# Squares built from the electrons' equations of motion: the out-of-plane π electrons of cyanoacetylene with its C1–C2–C3 angle at 165°

Cyanoacetylene (C₃HN, SMILES C#CC#N, with its heavy atoms numbered from the left), with its C1–C2–C3 angle set to 165°. Bond lengths in Å: C1–C2 1.20; C3–N 1.15. We keep 4 electrons in 4 atom-centred combinations of RHF/6-31G orbitals, and freeze the other 22. They are 1 = p(C1), 2 = p(C2), 3 = p(C3), 4 = p(N). Only the Coulomb integrals (pp|qq) are kept, and the mean field of the others is included in h.

H = Σ h_pq E_pq + ½ Σ (pq|rs) (E_pq E_rs − δ_qr E_ps), where E_pq = a†_p↑ a_q↑ + a†_p↓ a_q↓. It is defined by these rounded integrals, in units of 10 millihartree, with h_pq = h_qp and (pq|rs) = (qp|rs) = (rs|pq). Any others are zero.
h11 = −109, h22 = −130, h33 = −134, h44 = −124, h12 = −19, h13 = 3, h14 = −1, h23 = −16, h24 = 4, h34 = −21
(11|11) = 63, (11|22) = 36, (11|33) = 20, (11|44) = 14, (22|22) = 66, (22|33) = 34, (22|44) = 20, (33|33) = 66, (33|44) = 38, (44|44) = 76

Proved bounds are rounded outwards, and the gaps between them come from the printed numbers. Means, estimates and other approximate numbers below are rounded one at a time, so a list of them can miss its exact total in the last digit, and one that shows as zero may just be small. The bounds and gains that are used to compare choices come from unrounded coefficients, so a proof with rounded ones can differ from them. Choices that are combined are tuned again together, so their gains do not simply add.

The aim is to bound the lowest energy E of 4 electrons from below, with one pair of squares for each spin orbital. Write a1 = a_1↑, s1↓ = 2 a†_1↓ a_1↓ − 1, z1 = E_11 − 1, T12 = E_12 + E_21 and |A|² = A†A. In these terms,
H = −335 − 7.5 z1 − 7 z2 − 9 z3 − 14 z4 − 19 T12 + 3 T13 − T14 − 16 T23 + 4 T24 − 21 T34 + 31.5 z1² + 33 z2² + 33 z3² + 38 z4² + 36 z1 z2 + 20 z1 z3 + 14 z1 z4 + 34 z2 z3 + 20 z2 z4 + 38 z3 z4

## A trial state

For an upper bound use a Gutzwiller state ψ. Start from the determinant with these molecular orbitals, given as unnormalized combinations of orbitals 1 to 4:
two electrons in each of (−2, 2, 13, 20) and (20, 15, 3, −2)
Expand it in occupations of the original orbitals, and multiply each term by g_p for every doubly occupied p, with g = (0.5, 1, 1, 0.45).
Summing exactly over its determinants gives, after rounding,
⟨z⟩ ≈ (−0.03, 0.02, −0.02, 0.03), with the variances (0.33, 0.36, 0.34, 0.31)
⟨T12⟩ ≈ 1.81, ⟨T13⟩ ≈ 0.03, ⟨T14⟩ ≈ −0.48, ⟨T23⟩ ≈ 0.55, ⟨T24⟩ ≈ −0.03, ⟨T34⟩ ≈ 1.78
and E ≤ −394.04.

## The squares

The commutator [a_p, H] is a sum of hops h_pq a_q, plus a_p times the potential of the other electrons. Take an operator of that form, with adjustable coefficients:
B_p = (φ_p + Δ_p s_p↓) a_p + Σ f_pq a_q, with φ_p = v_p + Σ Λ_pq z_q, and both sums over q ≠ p.
If B_p were exactly [a_p, H − μN], and removing an electron from p and adding one to it each cost a sharp energy w, measured from the chemical potential μ, then w a_p + B_p and w a_p† − B_p† would both annihilate the ground state. Scaling w and B_p together only changes the weight of their squares, so our w needn't be that energy. So let G_p be (|w a_p + B_p|² + |w a_p† − B_p†|²)/4w, plus the same with the spins exchanged. Its terms with six fermion operators cancel, and expanding gives
G_p = w/2 + ½ Σ f_pq (1 − Λ_pq/2w) T_pq + Δ_p (2 z_p² − 1) + (1 + Δ_p/w) φ_p z_p + (Σ f_pq² + Δ_p² + φ_p²)/2w ≥ 0.
We allow an f_pq only where h_pq isn't zero. Then f_pq + f_qp ≈ 2 h_pq would pay for a whole hop, though it is usually best to pay for only part. Each Δ_p takes 2 Δ_p z_p² out of the repulsion, and the constant is least when w² ≈ Σ f_pq² + Δ_p² + v_p². Whatever hopping is left over can still be bounded by filling levels, and whatever repulsion is left over can be dropped, so long as it stays positive.

## Using only each orbital's own repulsion

Begin with every Λ = 0. For charges that add up to zero, the repulsion is at least about 11.48 Σ z², so equal Δ could be at most about 5.7. Tuning all the coefficients numerically, and keeping the best of five attempts after rounding, gives
w1 = 17.9, B1 = (1.5 + 8.9 s1↓) a1 − 15 a2 − 0.7 a3 + 4 a4
w2 = 9.6, B2 = (−0.2 + 3.3 s2↓) a2 − 8 a1 − 4.1 a3 + 0.4 a4
w3 = 15.2, B3 = (0.2 + 5.2 s3↓) a3 − 0.6 a1 − 6.5 a2 − 12.7 a4
w4 = 17.9, B4 = (−1.3 + 8.9 s4↓) a4 + 4 a1 + 0.7 a2 − 15 a3

Expanded and rounded, without the terms that round to zero, these give
G1 ≈ 9.1 + 2.2 z1 − 7.5 T12 − 0.4 T13 + 2 T14 + 17.8 z1²
G2 ≈ 6.3 − 0.3 z2 − 4 T12 − 2.1 T23 + 0.2 T24 + 6.6 z2²
G3 ≈ 10 + 0.3 z3 − 0.3 T13 − 3.3 T23 − 6.4 T34 + 10.4 z3²
G4 ≈ 9.1 − 1.9 z4 + 2 T14 + 0.4 T24 − 7.5 T34 + 17.8 z4²

What the unrounded G leave is
H − Σ G ≈ −369.4 − 9.7 z1 − 6.7 z2 − 9.3 z3 − 12.1 z4 − 7.5 T12 + 3.7 T13 − 5 T14 − 10.7 T23 + 3.5 T24 − 7.2 T34 + 13.7 z1² + 26.4 z2² + 22.6 z3² + 20.2 z4² + 36 z1 z2 + 20 z1 z3 + 14 z1 z4 + 34 z2 z3 + 20 z2 z4 + 38 z3 z4
Exact elimination shows that its quadratic part W(z), before rounding, is nonnegative for charges that add up to zero, so we can drop the square W(z − m), with the tuned centre m = (0.07, −0.13, 0.13, −0.07), which has the same sum as z. With the unrounded coefficients, that leaves a constant of at least −329.88 and a matrix of terms in the E_pq whose eigenvalues, rounded down, are −21.83, −13.72, −13.67 and 9.62. Filling the lowest gives E ≥ −329.88 − 2·21.83 − 2·13.72 = −400.98.

The lower bound is at most 6.94 below the upper bound. Evaluating each nonnegative part in ψ shows where that slack lies.

| part | slack |
| --- | --- |
| G1 | 0.38 |
| G2 | 0.26 |
| G3 | 0.42 |
| G4 | 0.23 |
| the dropped square W(z − m) | 3.94 |
| the one-electron part, above its minimum | 1.71 |

## Adding the other orbitals' charges

The Δ are limited by the patterns of charges on which W nearly vanishes, and it is smallest on about (0.9, −1.0, 1.0, −0.9). These squares make each charge fluctuate, but say nothing about how different charges are correlated, so the bound acts as if they fluctuated together in the cheapest way. A term Λ_pq lets G_p limit the covariance of z_p and z_q, so it should help most where the covariance that the bound assumes is furthest from that in ψ. The table has every pair. The last column is the gain from allowing that pair's two Λ (computed, allowing several squares for each orbital, and not proved).

| pair | covariance that the bound assumes | in ψ | gain |
| --- | --- | --- | --- |
| 1–2 | −0.29 | −0.31 | 0.98 |
| 1–3 | 0.29 | −0.01 | 2.10 |
| 1–4 | −0.25 | −0.02 | 1.77 |
| 2–3 | −0.33 | −0.04 | 1.96 |
| 2–4 | 0.29 | −0.01 | 2.15 |
| 3–4 | −0.29 | −0.29 | 1.04 |

A pair can help with others though not alone, so we start from all those in the table, and leave out each in turn, smallest gain first, if 90% of their combined gain remains. With several squares still allowed, all the pairs in the table would together gain about 3.09, and 1–4 and 2–4 alone give 2.81 of that. Tuning again as before, with just one G for each orbital, gives
w1 = 19, B1 = (1.3 + 10.2 s1↓ + 2.7 z4) a1 − 15.7 a2 − 0.6 a3 + 2.8 a4
w2 = 10.4, B2 = (3.9 s2↓ − 2.5 z4) a2 − 8.6 a1 − 4.3 a3 + 0.4 a4
w3 = 23.1, B3 = (0.4 + 9.1 s3↓) a3 − 0.7 a1 − 9.6 a2 − 19 a4
w4 = 13.3, B4 = (−1.5 + 7 s4↓ − 12.2 z1 − 12.5 z2) a4 + 3.1 a1 + 0.6 a2 − 10.9 a3

Expanded and rounded, without the terms that round to zero, these give
G1 ≈ 8.8 + 2 z1 + 0.2 z4 − 7.9 T12 − 0.3 T13 + 1.3 T14 + 20.4 z1² + 0.2 z4² + 4.1 z1 z4
G2 ≈ 6.5 − 4.3 T12 − 2.2 T23 + 0.2 T24 + 7.8 z2² + 0.3 z4² − 3.4 z2 z4
G3 ≈ 14.1 + 0.6 z3 − 0.4 T13 − 4.8 T23 − 9.5 T34 + 18.2 z3²
G4 ≈ 6.4 + 1.4 z1 + 1.4 z2 − 2.3 z4 + 2.3 T14 + 0.4 T24 − 5.5 T34 + 5.6 z1² + 5.9 z2² + 14 z4² + 11.5 z1 z2 − 18.6 z1 z4 − 19.1 z2 z4

What the unrounded G leave is
H − Σ G ≈ −370.8 − 10.9 z1 − 8.4 z2 − 9.6 z3 − 11.9 z4 − 6.9 T12 + 3.7 T13 − 4.6 T14 − 9.1 T23 + 3.3 T24 − 6.1 T34 + 5.5 z1² + 19.3 z2² + 14.8 z3² + 23.5 z4² + 24.5 z1 z2 + 20 z1 z3 + 28.5 z1 z4 + 34 z2 z3 + 42.5 z2 z4 + 38 z3 z4
Exact elimination shows that its quadratic part W(z), before rounding, is nonnegative for charges that add up to zero, so we can drop the square W(z − m), with the tuned centre m = (0, −0.1, 0.1, 0), which has the same sum as z. With the unrounded coefficients, that leaves a constant of at least −328.21 and a matrix of terms in the E_pq whose eigenvalues, rounded down, are −20.59, −14.36, −14.35 and 6.73. Filling the lowest gives E ≥ −328.21 − 2·20.59 − 2·14.36 = −398.11.

The lower bound is at most 4.07 below the upper bound. Evaluating each nonnegative part in ψ shows where that slack lies.

| part | slack |
| --- | --- |
| G1 | 0.67 |
| G2 | 0.41 |
| G3 | 0.66 |
| G4 | 0.76 |
| the dropped square W(z − m) | 0.20 |
| the one-electron part, above its minimum | 1.37 |

## Result

So −398.11 ≤ E ≤ −394.04 is proved for this Hamiltonian. The window is 4.07 wide (about 41 millihartree). Diagonalizing in floating point gives E ≈ −394.27, which isn't part of the proof.

# The same method for the π electrons of isoxazole with its C1–H6 bond stretched to 2.05 Å

Isoxazole (C₃H₃NO, SMILES c1cnoc1, with its heavy atoms numbered from the left), with its C1–H6 bond stretched from 1.07 to 2.05 Å. Bond lengths in Å: C2–N 1.30; C1–C5 1.36. We keep 6 electrons in 5 atom-centred combinations of RHF/6-31G* orbitals, and freeze the other 30. They are 1 = p(C1), 2 = p(C2), 3 = p(N), 4 = p(O), 5 = p(C5). Only the Coulomb integrals (pp|qq) are kept, and the mean field of the others is included in h. Off-diagonal elements of h that are smaller than 20 millihartree are dropped.

H = Σ h_pq E_pq + ½ Σ (pq|rs) (E_pq E_rs − δ_qr E_ps), where E_pq = a†_p↑ a_q↑ + a†_p↓ a_q↓. It is defined by these rounded integrals, in units of 10 millihartree, with h_pq = h_qp and (pq|rs) = (qp|rs) = (rs|pq). Any others are zero.
h11 = −176, h22 = −180, h33 = −208, h44 = −245, h55 = −188, h12 = −13, h15 = −14, h23 = −15, h34 = −12, h45 = −13
(11|11) = 63, (11|22) = 32, (11|33) = 22, (11|44) = 23, (11|55) = 33, (22|22) = 63, (22|33) = 35, (22|44) = 23, (22|55) = 22, (33|33) = 73, (33|44) = 35, (33|55) = 23, (44|44) = 82, (44|55) = 35, (55|55) = 63

The aim is to bound the lowest energy E of 6 electrons from below, with one pair of squares for each spin orbital. Write a1 = a_1↑, s1↓ = 2 a†_1↓ a_1↓ − 1, z1 = E_11 − 1, T12 = E_12 + E_21 and |A|² = A†A. In these terms,
H = −714 − 34.5 z1 − 36.5 z2 − 56.5 z3 − 88 z4 − 43.5 z5 − 13 T12 − 14 T15 − 15 T23 − 12 T34 − 13 T45 + 31.5 z1² + 31.5 z2² + 36.5 z3² + 41 z4² + 31.5 z5² + 32 z1 z2 + 22 z1 z3 + 23 z1 z4 + 33 z1 z5 + 35 z2 z3 + 23 z2 z4 + 22 z2 z5 + 35 z3 z4 + 23 z3 z5 + 35 z4 z5

## A trial state

For an upper bound use a Gutzwiller state ψ. Start from the determinant with these molecular orbitals, given as unnormalized combinations of orbitals 1 to 5:
two electrons in each of (−2, −3, 3, 20, 5), (1, 14, 20, 1, −5) and (10, 4, −1, 0, 8)
Expand it in occupations of the original orbitals, and multiply each term by g_p for every doubly occupied p, with g = (0.65, 0.7, 0.6, 0.7, 0.65).
Summing exactly over its determinants gives, after rounding,
⟨z⟩ ≈ (0.09, −0.03, 0.20, 0.76, −0.03), with the variances (0.34, 0.35, 0.33, 0.19, 0.34)
⟨T12⟩ ≈ 0.94, ⟨T15⟩ ≈ 1.54, ⟨T23⟩ ≈ 1.55, ⟨T34⟩ ≈ 0.67, ⟨T45⟩ ≈ 0.83
and E ≤ −810.02.

## Using only each orbital's own repulsion

Begin with every Λ = 0. For charges that add up to zero, the repulsion is at least about 12.0 Σ z², so equal Δ could be at most about 6.0. Tuning all the coefficients numerically, and keeping the best of five attempts after rounding, gives
w1 = 22, B1 = (−1.1 + 5.8 s1↓) a1 − 13.6 a2 − 16.4 a5
w2 = 20.5, B2 = (−0.3 + 5.5 s2↓) a2 − 12.6 a1 − 15.2 a3
w3 = 16.3, B3 = (−6.1 + 7.6 s3↓) a3 − 12.1 a2 − 6.9 a4
w4 = 20.3, B4 = (−19.6 + 9.5 s4↓) a4 − 8.7 a3 − 10.4 a5
w5 = 13.6, B5 = (−0.7 + 5.9 s5↓) a5 − 10.1 a1 − 6.9 a4

Expanded and rounded, without the terms that round to zero, these give
G1 ≈ 16.3 − 1.4 z1 − 6.8 T12 − 8.2 T15 + 11.6 z1²
G2 ≈ 15 − 0.4 z2 − 6.3 T12 − 7.6 T23 + 11 z2²
G3 ≈ 9.4 − 8.9 z3 − 6.1 T23 − 3.5 T34 + 15.2 z3²
G4 ≈ 16.9 − 28.8 z4 − 4.4 T34 − 5.2 T45 + 19 z4²
G5 ≈ 7.7 − z5 − 5.1 T15 − 3.5 T45 + 11.8 z5²

What the unrounded G leave is
H − Σ G ≈ −779.3 − 33.1 z1 − 36.1 z2 − 47.6 z3 − 59.2 z4 − 42.5 z5 + 0.1 T12 − 0.8 T15 − 1.4 T23 − 4.2 T34 − 4.4 T45 + 19.9 z1² + 20.5 z2² + 21.3 z3² + 22 z4² + 19.7 z5² + 32 z1 z2 + 22 z1 z3 + 23 z1 z4 + 33 z1 z5 + 35 z2 z3 + 23 z2 z4 + 22 z2 z5 + 35 z3 z4 + 23 z3 z5 + 35 z4 z5
Exact elimination shows that its quadratic part W(z), before rounding, is nonnegative for charges that add up to zero, so we can drop the square W(z − m), with the tuned centre m = (0.03, 0.01, 0.26, 0.65, 0.05), which has the same sum as z. With the unrounded coefficients, that leaves a constant of at least −738.48 and a matrix of terms in the E_pq whose eigenvalues, rounded down, are −22.19, −11.78, −9.61, −9.01 and −7.32. Filling the lowest gives E ≥ −738.48 − 2·22.19 − 2·11.78 − 2·9.61 = −825.64.

The lower bound is at most 15.62 below the upper bound.

| part | slack |
| --- | --- |
| G1 | 1.28 |
| G2 | 1.21 |
| G3 | 1.55 |
| G4 | 2.41 |
| G5 | 1.19 |
| the dropped square W(z − m) | 7.28 |
| the one-electron part, above its minimum | 0.70 |

## Adding the other orbitals' charges

The Δ are limited by the patterns of charges on which W nearly vanishes, and it is smallest on about (−0.7, 0.2, 0.3, −0.8, 1.0). The table has every pair. The last column is the gain from allowing that pair's two Λ (computed, allowing several squares for each orbital, and not proved).

| pair | covariance that the bound assumes | in ψ | gain |
| --- | --- | --- | --- |
| 1–2 | −0.33 | −0.08 | 1.48 |
| 1–3 | 0.19 | −0.02 | 0.54 |
| 1–4 | 0.06 | −0.03 | 0.07 |
| 1–5 | −0.28 | −0.21 | 0.56 |
| 2–3 | −0.27 | −0.21 | 0.62 |
| 2–4 | 0.05 | −0.04 | 0.04 |
| 2–5 | 0.19 | −0.02 | 0.45 |
| 3–4 | −0.12 | −0.05 | 0.28 |
| 3–5 | −0.05 | −0.04 | 0.04 |
| 4–5 | −0.14 | −0.07 | 0.28 |

A pair can help with others though not alone, so we start from all those in the table, and leave out each in turn, smallest gain first, if 90% of their combined gain remains. With several squares still allowed, all the pairs in the table would together gain about 4.31, and 1–2, 1–3, 1–5, 2–3 and 2–5 alone give 4.11 of that. Tuning again as before, with just one G for each orbital, gives
w1 = 33, B1 = (−3.3 + 14.6 s1↓ + 11.6 z2 + 5 z3 + 7.5 z5) a1 − 16.2 a2 − 21 a5
w2 = 32.9, B2 = (−2.8 + 14.6 s2↓ + 11.6 z1 + 7.7 z3 + 5 z5) a2 − 16.1 a1 − 20.9 a3
w3 = 21.6, B3 = (−9 + 12.4 s3↓ + 2.1 z1 + 8.6 z2) a3 − 12.4 a2 − 9.2 a4
w4 = 17.8, B4 = (−17.4 + 8.1 s4↓) a4 − 7.6 a3 − 9.1 a5
w5 = 18.2, B5 = (−1.1 + 9.9 s5↓ + 7.6 z1 + 2.2 z2) a5 − 10.3 a1 − 9.2 a4

Expanded and rounded, without the terms that round to zero, these give
G1 ≈ 16 − 4.8 z1 − 1.2 z2 − 0.5 z3 − 0.8 z5 − 6.7 T12 − 9.3 T15 + 29.2 z1² + 2 z2² + 0.4 z3² + 0.9 z5² + 16.7 z1 z2 + 7.2 z1 z3 + 10.8 z1 z5 + 1.8 z2 z3 + 2.6 z2 z5 + 1.1 z3 z5
G2 ≈ 15.8 − z1 − 4 z2 − 0.7 z3 − 0.4 z5 − 6.6 T12 − 9.2 T23 + 2 z1² + 29.2 z2² + 0.9 z3² + 0.4 z5² + 16.7 z1 z2 + 2.7 z1 z3 + 1.8 z1 z5 + 11.1 z2 z3 + 7.2 z2 z5 + 1.2 z3 z5
G3 ≈ 9.4 − 0.9 z1 − 3.6 z2 − 14.2 z3 − 5 T23 − 4.6 T34 + 0.1 z1² + 1.7 z2² + 24.8 z3² + 0.8 z1 z2 + 3.3 z1 z3 + 13.5 z2 z3
G4 ≈ 15.1 − 25.3 z4 − 3.8 T34 − 4.6 T45 + 16.2 z4²
G5 ≈ 7.2 − 0.5 z1 − 0.1 z2 − 1.7 z5 − 4.1 T15 − 4.6 T45 + 1.6 z1² + 0.1 z2² + 19.8 z5² + 0.9 z1 z2 + 11.7 z1 z5 + 3.4 z2 z5

What the unrounded G leave is
H − Σ G ≈ −777.4 − 27.4 z1 − 27.6 z2 − 41.2 z3 − 62.7 z4 − 40.6 z5 + 0.3 T12 − 0.6 T15 − 0.8 T23 − 3.6 T34 − 3.9 T45 − 1.4 z1² − 1.6 z2² + 10.4 z3² + 24.8 z4² + 10.5 z5² − 3.2 z1 z2 + 8.8 z1 z3 + 23 z1 z4 + 8.7 z1 z5 + 8.6 z2 z3 + 23 z2 z4 + 8.7 z2 z5 + 35 z3 z4 + 20.7 z3 z5 + 35 z4 z5
Exact elimination shows that its quadratic part W(z), before rounding, is nonnegative for charges that add up to zero, so we can drop the square W(z − m), with the tuned centre m = (−0.16, 0.17, 0.42, 0.57, 0), which has the same sum as z. With the unrounded coefficients, that leaves a constant of at least −730.41 and a matrix of terms in the E_pq whose eigenvalues, rounded down, are −22.25, −12.57, −10.76, −10.75 and −9.09. Filling the lowest gives E ≥ −730.41 − 2·22.25 − 2·12.57 − 2·10.76 = −821.57.

The lower bound is at most 11.55 below the upper bound.

| part | slack |
| --- | --- |
| G1 | 2.10 |
| G2 | 2.21 |
| G3 | 2.51 |
| G4 | 2.02 |
| G5 | 1.93 |
| the dropped square W(z − m) | 0.22 |
| the one-electron part, above its minimum | 0.55 |
| rounding of the total and of the rows above | 0.01 |

## Result

So −821.57 ≤ E ≤ −810.02 is proved for this Hamiltonian. The window is 11.55 wide (about 116 millihartree). Diagonalizing in floating point gives E ≈ −811.08, which isn't part of the proof.

# The same method for H₇⁻ on a triangular lattice with spacing 1.75 Å

H₇⁻, on the sites (0,4), (1,2), (1,3), (1,4), (2,0), (2,1), (2,3) of a triangular lattice (axes at 60°) with spacing 1.75 Å. We keep all 8 electrons, in 7 atom-centred combinations of RHF/6-31G orbitals. They are 1 = s(H1), 2 = s(H2), 3 = s(H3), 4 = s(H4), 5 = s(H5), 6 = s(H6), 7 = s(H7). Only the Coulomb integrals (pp|qq) are kept, and the mean field of the others is included in h. Off-diagonal elements of h that are smaller than 20 millihartree are dropped.

H = Σ h_pq E_pq + ½ Σ (pq|rs) (E_pq E_rs − δ_qr E_ps), where E_pq = a†_p↑ a_q↑ + a†_p↓ a_q↓. It is defined by these rounded integrals, in units of 5 millihartree, with h_pq = h_qp and (pq|rs) = (qp|rs) = (rs|pq). Any others are zero.
h11 = −325, h22 = −352, h33 = −392, h44 = −345, h55 = −271, h66 = −328, h77 = −335, h13 = −17, h14 = −17, h17 = 7, h23 = −19, h24 = 4, h26 = −18, h34 = −13, h37 = −17, h47 = −17, h56 = −18
(11|11) = 124, (11|22) = 35, (11|33) = 58, (11|44) = 58, (11|55) = 17, (11|66) = 23, (11|77) = 35, (22|22) = 128, (22|33) = 60, (22|44) = 30, (22|55) = 35, (22|66) = 58, (22|77) = 35, (33|33) = 143, (33|44) = 57, (33|55) = 23, (33|66) = 35, (33|77) = 58, (44|44) = 137, (44|55) = 17, (44|66) = 23, (44|77) = 58, (55|55) = 125, (55|66) = 59, (55|77) = 20, (66|66) = 135, (66|77) = 30, (77|77) = 124

The aim is to bound the lowest energy E of 8 electrons from below, with one pair of squares for each spin orbital. Write a1 = a_1↑, s1↓ = 2 a†_1↓ a_1↓ − 1, z1 = E_11 − 1, T12 = E_12 + E_21 and |A|² = A†A. In these terms,
H = −1524 − 37 z1 − 35 z2 − 29.5 z3 − 33.5 z4 − 37.5 z5 − 32.5 z6 − 37 z7 − 17 T13 − 17 T14 + 7 T17 − 19 T23 + 4 T24 − 18 T26 − 13 T34 − 17 T37 − 17 T47 − 18 T56 + 62 z1² + 64 z2² + 71.5 z3² + 68.5 z4² + 62.5 z5² + 67.5 z6² + 62 z7² + 35 z1 z2 + 58 z1 z3 + 58 z1 z4 + 17 z1 z5 + 23 z1 z6 + 35 z1 z7 + 60 z2 z3 + 30 z2 z4 + 35 z2 z5 + 58 z2 z6 + 35 z2 z7 + 57 z3 z4 + 23 z3 z5 + 35 z3 z6 + 58 z3 z7 + 17 z4 z5 + 23 z4 z6 + 58 z4 z7 + 59 z5 z6 + 20 z5 z7 + 30 z6 z7

## A trial state

For an upper bound use a Gutzwiller state ψ. Start from the determinant with these molecular orbitals, given as unnormalized combinations of orbitals 1 to 7:
two electrons in each of (10, 0, 3, 5, 0, 0, −2), (−4, 0, 6, 10, 0, −1, 20), (0, 20, 9, −4, −1, 5, 0) and (0, −1, −2, 1, 20, 9, 0)
Expand it in occupations of the original orbitals, and multiply each term by g_p for every doubly occupied p, with g = (0.45, 0.45, 0.6, 0.5, 0.25, 0.7, 0.45).
Summing exactly over its determinants gives, after rounding,
⟨z⟩ ≈ (0.35, 0.27, −0.10, 0.05, 0.09, −0.01, 0.35), with the variances (0.29, 0.28, 0.32, 0.30, 0.17, 0.21, 0.29)
⟨T13⟩ ≈ 0.60, ⟨T14⟩ ≈ 1.02, ⟨T17⟩ ≈ −1.12, ⟨T23⟩ ≈ 1.36, ⟨T24⟩ ≈ −0.74, ⟨T26⟩ ≈ 0.59, ⟨T34⟩ ≈ 0.60, ⟨T37⟩ ≈ 0.60, ⟨T47⟩ ≈ 1.01, ⟨T56⟩ ≈ 1.38
and E ≤ −1591.04.

## Using only each orbital's own repulsion

Begin with every Λ = 0. For charges that add up to zero, the repulsion is at least about 29.6 Σ z², so equal Δ could be at most about 14.8. Tuning all the coefficients numerically, and keeping the best of five attempts after rounding, gives
w1 = 24.2, B1 = (−9.5 + 15.2 s1↓) a1 − 10.2 a3 − 11.6 a4 + 9.7 a7
w2 = 31.7, B2 = (−8.1 + 16.1 s2↓) a2 − 17.9 a3 + 6.2 a4 − 19.1 a6
w3 = 28.7, B3 = (2.2 + 14.2 s3↓) a3 − 12.1 a1 − 16.2 a2 − 8 a4 − 12.2 a7
w4 = 24, B4 = (−2.3 + 15.5 s4↓) a4 − 11.6 a1 + 4.7 a2 − 6.7 a3 − 11.7 a7
w5 = 27.6, B5 = (−13.4 + 20.4 s5↓) a5 − 17.8 a6
w6 = 28.1, B6 = (−3.2 + 13 s6↓) a6 − 16.9 a2 − 18.2 a5
w7 = 23.5, B7 = (−8.6 + 14.7 s7↓) a7 + 9.4 a1 − 10 a3 − 11.5 a4

Expanded and rounded, without the terms that round to zero, these give
G1 ≈ 10.4 − 15.5 z1 − 5.1 T13 − 5.8 T14 + 4.9 T17 + 30.4 z1²
G2 ≈ 16.3 − 12.2 z2 − 9 T23 + 3.1 T24 − 9.6 T26 + 32.2 z2²
G3 ≈ 14.6 + 3.3 z3 − 6.1 T13 − 8.1 T23 − 4 T34 − 6.1 T37 + 28.4 z3²
G4 ≈ 8.7 − 3.8 z4 − 5.8 T14 + 2.4 T24 − 3.4 T34 − 5.9 T47 + 31 z4²
G5 ≈ 9.9 − 23.3 z5 − 8.9 T56 + 40.8 z5²
G6 ≈ 15.2 − 4.7 z6 − 8.5 T26 − 9.1 T56 + 26 z6²
G7 ≈ 10 − 14 z7 + 4.7 T17 − 5 T37 − 5.8 T47 + 29.4 z7²

What the unrounded G leave is
H − Σ G ≈ −1609.1 − 21.5 z1 − 22.8 z2 − 32.8 z3 − 29.7 z4 − 14.2 z5 − 27.8 z6 − 23 z7 − 5.9 T13 − 5.4 T14 − 2.6 T17 − 2 T23 − 1.5 T24 − 5.7 T34 − 5.9 T37 − 5.4 T47 + 31.6 z1² + 31.8 z2² + 43.1 z3² + 37.5 z4² + 21.7 z5² + 41.5 z6² + 32.6 z7² + 35 z1 z2 + 58 z1 z3 + 58 z1 z4 + 17 z1 z5 + 23 z1 z6 + 35 z1 z7 + 60 z2 z3 + 30 z2 z4 + 35 z2 z5 + 58 z2 z6 + 35 z2 z7 + 57 z3 z4 + 23 z3 z5 + 35 z3 z6 + 58 z3 z7 + 17 z4 z5 + 23 z4 z6 + 58 z4 z7 + 59 z5 z6 + 20 z5 z7 + 30 z6 z7
Exact elimination shows that its quadratic part W(z), before rounding, is nonnegative for charges that add up to zero, so we can drop the square W(z − m), with the tuned centre m = (0.02, 0.22, 0.04, 0.29, 0.43, −0.04, 0.04), which has the same sum as z. With the unrounded coefficients, that leaves a constant of at least −1729.87 and a matrix of terms in the E_pq whose eigenvalues, rounded down, are −2.95, 16.72, 16.74, 16.79, 16.99, 17.02 and 21.34. Filling the lowest gives E ≥ −1729.87 − 2·2.95 + 2·16.72 + 2·16.74 + 2·16.79 = −1635.27.

The lower bound is at most 44.23 below the upper bound.

| part | slack |
| --- | --- |
| G1 | 3.11 |
| G2 | 4.36 |
| G3 | 2.81 |
| G4 | 2.41 |
| G5 | 2.87 |
| G6 | 3.27 |
| G7 | 3.15 |
| the dropped square W(z − m) | 18.95 |
| the one-electron part, above its minimum | 3.29 |
| rounding of the total and of the rows above | 0.01 |

## Adding the other orbitals' charges

The Δ are limited by the patterns of charges on which W nearly vanishes, and it is smallest on about (0.5, −0.7, 0.2, −0.5, −0.8, 1.0, 0.3). The table has the ten pairs with the largest (pp|qq) + |h_pq|, and we try no others. The last column is the gain from allowing that pair's two Λ (computed, allowing several squares for each orbital, and not proved).

| pair | covariance that the bound assumes | in ψ | gain |
| --- | --- | --- | --- |
| 1–2 | 0.06 | −0.02 | 0.06 |
| 1–3 | −0.16 | −0.05 | 0.38 |
| 1–4 | −0.18 | −0.10 | 1.90 |
| 1–7 | 0.17 | −0.12 | 2.74 |
| 2–3 | −0.21 | −0.15 | 0.83 |
| 2–6 | −0.24 | −0.04 | 1.35 |
| 3–4 | 0.16 | −0.04 | 0.84 |
| 3–7 | −0.18 | −0.05 | 0.90 |
| 4–7 | −0.17 | −0.10 | 1.30 |
| 5–6 | −0.15 | −0.14 | 0.22 |

A pair can help with others though not alone, so we start from all those in the table, and leave out each in turn, smallest gain first, if 90% of their combined gain remains. With several squares still allowed, all the pairs in the table would together gain about 7.82, and 1–3, 1–4, 1–7, 2–3, 2–6, 3–4, 4–7 and 5–6 alone give 7.05 of that. Tuning again as before, with just one G for each orbital, gives
w1 = 26.9, B1 = (−9.6 + 18.2 s1↓ − 1.2 z3 − 0.3 z4 − 4.5 z7) a1 − 11.3 a3 − 13 a4 + 9.3 a7
w2 = 35.3, B2 = (−9.9 + 21.2 s2↓ + 6.8 z3 + 7 z6) a2 − 18.6 a3 + 5 a4 − 17.9 a6
w3 = 37, B3 = (0.5 + 20 s3↓ + 4.9 z1 + 5.5 z2 − 0.3 z4) a3 − 14.2 a1 − 19.9 a2 − 9.4 a4 − 15 a7
w4 = 34.7, B4 = (−8.3 + 24.6 s4↓ + 10.7 z1 + 6.2 z3 + 9.4 z7) a4 − 14.1 a1 + 5 a2 − 8 a3 − 14.4 a7
w5 = 29.5, B5 = (−14.5 + 21.6 s5↓ + 2.4 z6) a5 − 18.8 a6
w6 = 46, B6 = (−13.8 + 27.8 s6↓ + 11.6 z2 + 21.6 z5) a6 − 22.8 a2 − 23.4 a5
w7 = 24.3, B7 = (−7.9 + 16.5 s7↓ − 4 z1 − 2 z4) a7 + 8.4 a1 − 9.9 a3 − 12.1 a4

Expanded and rounded, without the terms that round to zero, these give
G1 ≈ 10.2 − 16.1 z1 + 0.4 z3 + 0.1 z4 + 1.6 z7 − 5.8 T13 − 6.5 T14 + 5 T17 + 36.4 z1² + 0.4 z7² − 2 z1 z3 − 0.5 z1 z4 − 7.5 z1 z7 + 0.2 z3 z7 + 0.1 z4 z7
G2 ≈ 14 − 15.8 z2 − 1.9 z3 − 2 z6 − 8.4 T23 + 2.5 T24 − 8.1 T26 + 42.4 z2² + 0.7 z3² + 0.7 z6² + 10.9 z2 z3 + 11.2 z2 z6 + 1.3 z3 z6
G3 ≈ 16.2 + 0.1 z1 + 0.1 z2 + 0.8 z3 − 6.6 T13 − 9.2 T23 − 4.7 T34 − 7.5 T37 + 0.3 z1² + 0.4 z2² + 40 z3² + 0.7 z1 z2 + 7.5 z1 z3 + 8.5 z2 z3 − 0.5 z3 z4
G4 ≈ 9.6 − 2.6 z1 − 1.5 z3 − 14.2 z4 − 2.2 z7 − 6 T14 + 2.5 T24 − 3.6 T34 − 6.2 T47 + 1.6 z1² + 0.6 z3² + 49.2 z4² + 1.3 z7² + 1.9 z1 z3 + 18.3 z1 z4 + 2.9 z1 z7 + 10.6 z3 z4 + 1.7 z3 z7 + 16.1 z4 z7
G5 ≈ 10.6 − 25.1 z5 − 1.2 z6 − 9 T56 + 43.2 z5² + 0.1 z6² + 4.2 z5 z6
G6 ≈ 17.3 − 3.5 z2 − 6.5 z5 − 22.1 z6 − 10 T26 − 9 T56 + 1.5 z2² + 5.1 z5² + 55.6 z6² + 5.4 z2 z5 + 18.6 z2 z6 + 34.7 z5 z6
G7 ≈ 9 + 1.3 z1 + 0.7 z4 − 13.3 z7 + 4.5 T17 − 5 T37 − 6.3 T47 + 0.3 z1² + 0.1 z4² + 33 z7² + 0.3 z1 z4 − 6.7 z1 z7 − 3.4 z4 z7

What the unrounded G leave is
H − Σ G ≈ −1611 − 19.7 z1 − 15.7 z2 − 27.3 z3 − 20.1 z4 − 5.9 z5 − 7.2 z6 − 23.1 z7 − 4.6 T13 − 4.5 T14 − 2.6 T17 − 1.4 T23 − T24 − 4.6 T34 − 4.6 T37 − 4.5 T47 + 23.3 z1² + 19.7 z2² + 30.3 z3² + 19.2 z4² + 14.2 z5² + 11.1 z6² + 27.4 z7² + 34.3 z1 z2 + 50.6 z1 z3 + 39.9 z1 z4 + 17 z1 z5 + 23 z1 z6 + 46.4 z1 z7 + 40.6 z2 z3 + 30 z2 z4 + 29.6 z2 z5 + 28.2 z2 z6 + 35 z2 z7 + 46.9 z3 z4 + 23 z3 z5 + 33.7 z3 z6 + 56.1 z3 z7 + 17 z4 z5 + 23 z4 z6 + 45.2 z4 z7 + 20.2 z5 z6 + 20 z5 z7 + 30 z6 z7
Exact elimination shows that its quadratic part W(z), before rounding, is nonnegative for charges that add up to zero, so we can drop the square W(z − m), with the tuned centre m = (0.13, 0.34, −0.11, 0.2, 0.17, 0.04, 0.23), which has the same sum as z. With the unrounded coefficients, that leaves a constant of at least −1735.36 and a matrix of terms in the E_pq whose eigenvalues, rounded down, are 0.94, 17.42, 17.45, 17.47, 17.48, 17.5 and 20.33. Filling the lowest gives E ≥ −1735.36 + 2·0.94 + 2·17.42 + 2·17.45 + 2·17.47 = −1628.8.

The lower bound is at most 37.76 below the upper bound.

| part | slack |
| --- | --- |
| G1 | 4.69 |
| G2 | 4.89 |
| G3 | 3.62 |
| G4 | 3.83 |
| G5 | 3.10 |
| G6 | 5.41 |
| G7 | 4.39 |
| the dropped square W(z − m) | 5.60 |
| the one-electron part, above its minimum | 2.23 |

## Result

So −1628.80 ≤ E ≤ −1591.04 is proved for this Hamiltonian. The window is 37.76 wide (about 189 millihartree). Diagonalizing in floating point gives E ≈ −1593.58, which isn't part of the proof.